A sum of squares for the transverse-field Ising model on an infinite comb

Each site has a spin ½ with Pauli matrices X, Y, Z, and a string is a product of these. H is the sum of h over all shifts of the site numbers by multiples of 2. Enclose the ground-state energy per cell, e₀, for
  (a) h = −3Z₁Z₂ − 4Z₁Z₃ − 4X₁ − 5X₂
  (b) h = Z₁Z₂ − 3Z₁Z₃ − 5X₁ − 4X₂

Bounds are rounded outwards (lower ones down, upper ones up). Unless stated otherwise, percentages come from the rounded numbers as printed.

(a) Giving each term its own lowest eigenvalue, e₀ ≥ −16. The aim is to write the energy as a constant plus squares A†A, whose means cannot be negative. H is unchanged by shifts. Average the ground state over them, and write ≃ between operators that then have equal means. In A†A, two strings with real coefficients leave a cross term only if they commute, and a relative factor i reverses that. Take
  A₁ = 6 − 3Z₁Z₂ − 5X₂ + iY₁Z₂
    A₁†A₁ = 71 − 36Z₁Z₂ − 60X₂ − 6X₁ − 10Y₁Y₂
  A₂ = 9 − 3Z₁Z₃ − 5Z₃Z₅ − 10X₃ − 4iZ₁Y₃ − 3iZ₃Y₄ + 2Z₁Z₅
    A₂†A₂ = 244 − 154Z₁Z₃ − 102Z₃Z₅ − 156X₃ + 66Z₁Z₅ + 60Y₃Y₄ ≃ 244 − 256Z₁Z₃ − 156X₁ + 66Z₁Z₅ + 60Y₁Y₂
  A₃ = 4 − 2Z₃Z₅ − 3X₅ − 2Z₁Z₅
    A₃² = 33 − 16Z₃Z₅ − 24X₅ − 16Z₁Z₅ + 8Z₁Z₃ ≃ 33 − 8Z₁Z₃ − 24X₁ − 16Z₁Z₅
Let W = 6A₁†A₁ + A₂†A₂ + 4A₃², and compare it with the energy term by term:
operator | coefficient in W | in 72h
Z₁Z₂ | 6·(−36) = −216 | −216
Z₁Z₃ | −256 + 4·(−8) = −288 | −288
X₁ | 6·(−6) − 156 + 4·(−24) = −288 | −288
X₂ | 6·(−60) = −360 | −360
Y₁Y₂ | 6·(−10) + 60 = 0 | 0
Z₁Z₅ | 66 + 4·(−16) = 2 | 0
1 | 6·71 + 244 + 4·33 = 802 | 0
So 72h ≃ W − 802 − 2Z₁Z₅. As ⟨W⟩ ≥ 0 and no string's mean exceeds 1 in size, e₀ ≥ (−802 − 2)/72 = −67/6 ≥ −11.1667.

For an upper bound, take the state (unnormalized, with Z = 1 on ↑), repeated every two sites:
  5|↑↑⟩ + 3|↑↓⟩ + |↓↑⟩ + |↓↓⟩ on sites 1 and 2, with ⟨X₁⟩ = ⟨Z₁Z₂⟩ = 4/9, ⟨Z₁⟩ = ⟨X₂⟩ = 8/9
A term's mean is the product of its parts' means in the blocks. This gives ⟨h⟩ = −3·(4/9) − 4·(8/9)·(8/9) − 4·(4/9) − 5·(8/9) = −868/81 ≤ −10.7160.

Hence −11.1667 ≤ e₀ ≤ −10.7160, a gap of 4.2% of the trial energy's depth below the spectrum's mean (at 0). A ring of 12 sites gives −10.807 (uncertified). Of the unrounded lower bound's slack in that ring, in shares rounded to add up, the squares in turn hold 2%, 41%, 54%, and the leftover terms 3%.

(b) Term by term, e₀ ≥ −13. Average as before. Take
  A₁ = 9 − 6Z₃Z₅ − 7X₃ − X₅ − 2iY₁Z₃ + 2iZ₃Y₅
    A₁†A₁ = 175 − 104Z₃Z₅ − 126X₃ − 42X₅ + 14X₃X₅ + 28Y₁Y₃ − 28Y₃Y₅ − 8Y₁Y₅ ≃ 175 − 104Z₁Z₃ − 168X₁ + 14X₁X₃ − 8Y₁Y₅
  A₂ = 4 − 4X₂ + iZ₁Y₂
    A₂†A₂ = 33 − 32X₂ + 8Z₁Z₂
  A₃ = 2 − 2X₅ − iY₁Z₃ + iZ₁Y₃ − iZ₃Y₅
    A₃†A₃ = 11 − 8X₅ − 4Z₃Z₅ − 2X₁X₃ + 2Y₁Y₅ ≃ 11 − 8X₁ − 4Z₁Z₃ − 2X₁X₃ + 2Y₁Y₅
Let W = A₁†A₁ + 5A₂†A₂ + 4A₃†A₃:
operator | in W | in 40h
Z₁Z₂ | 5·8 = 40 | 40
Z₁Z₃ | −104 + 4·(−4) = −120 | −120
X₁ | −168 + 4·(−8) = −200 | −200
X₂ | 5·(−32) = −160 | −160
X₁X₃ | 14 + 4·(−2) = 6 | 0
Y₁Y₅ | −8 + 4·2 = 0 | 0
1 | 175 + 5·33 + 4·11 = 384 | 0
So 40h ≃ W − 384 − 6X₁X₃. Thus e₀ ≥ (−384 − 6)/40 = −39/4 = −9.75.

For an upper bound, start from the state with X₁ = X₂ = X₃ = X₄ = 1, repeated every four sites. With c = cos θ and s = sin θ, U = exp(iθG/2) has U†PU = cP + i·sPG if P anticommutes with G. Apply U, with all its repeats, in turn for
  G = Z₁Y₃, c₁ = 24/25, s₁ = 7/25
  G = Z₃Y₅, c₂ = 24/25, s₂ = 7/25
Only products of the fixed strings have nonzero means in the starting state, so ⟨Z₁Z₂⟩ = ⟨Z₃Z₄⟩ = 0, ⟨Z₁Z₃⟩ = s₁c₂ = 168/625, ⟨X₁⟩ = ⟨X₃⟩ = c₁c₂ = 576/625, ⟨X₂⟩ = ⟨X₄⟩ = 1, ⟨Z₃Z₅⟩ = c₁s₂ = 168/625. The terms of h and of its shift by 2 give e₀ ≤ [−3·(168/625) − 5·(576/625) − 4 − 3·(168/625) − 5·(576/625) − 4]/2 = −9.4144.

Hence −9.75 ≤ e₀ ≤ −9.4144, a gap of 3.6% of the trial energy's depth below the spectrum's mean (at 0). A ring of 12 sites gives −9.532. The squares hold 41%, 15%, 35%, and the leftover terms 9%.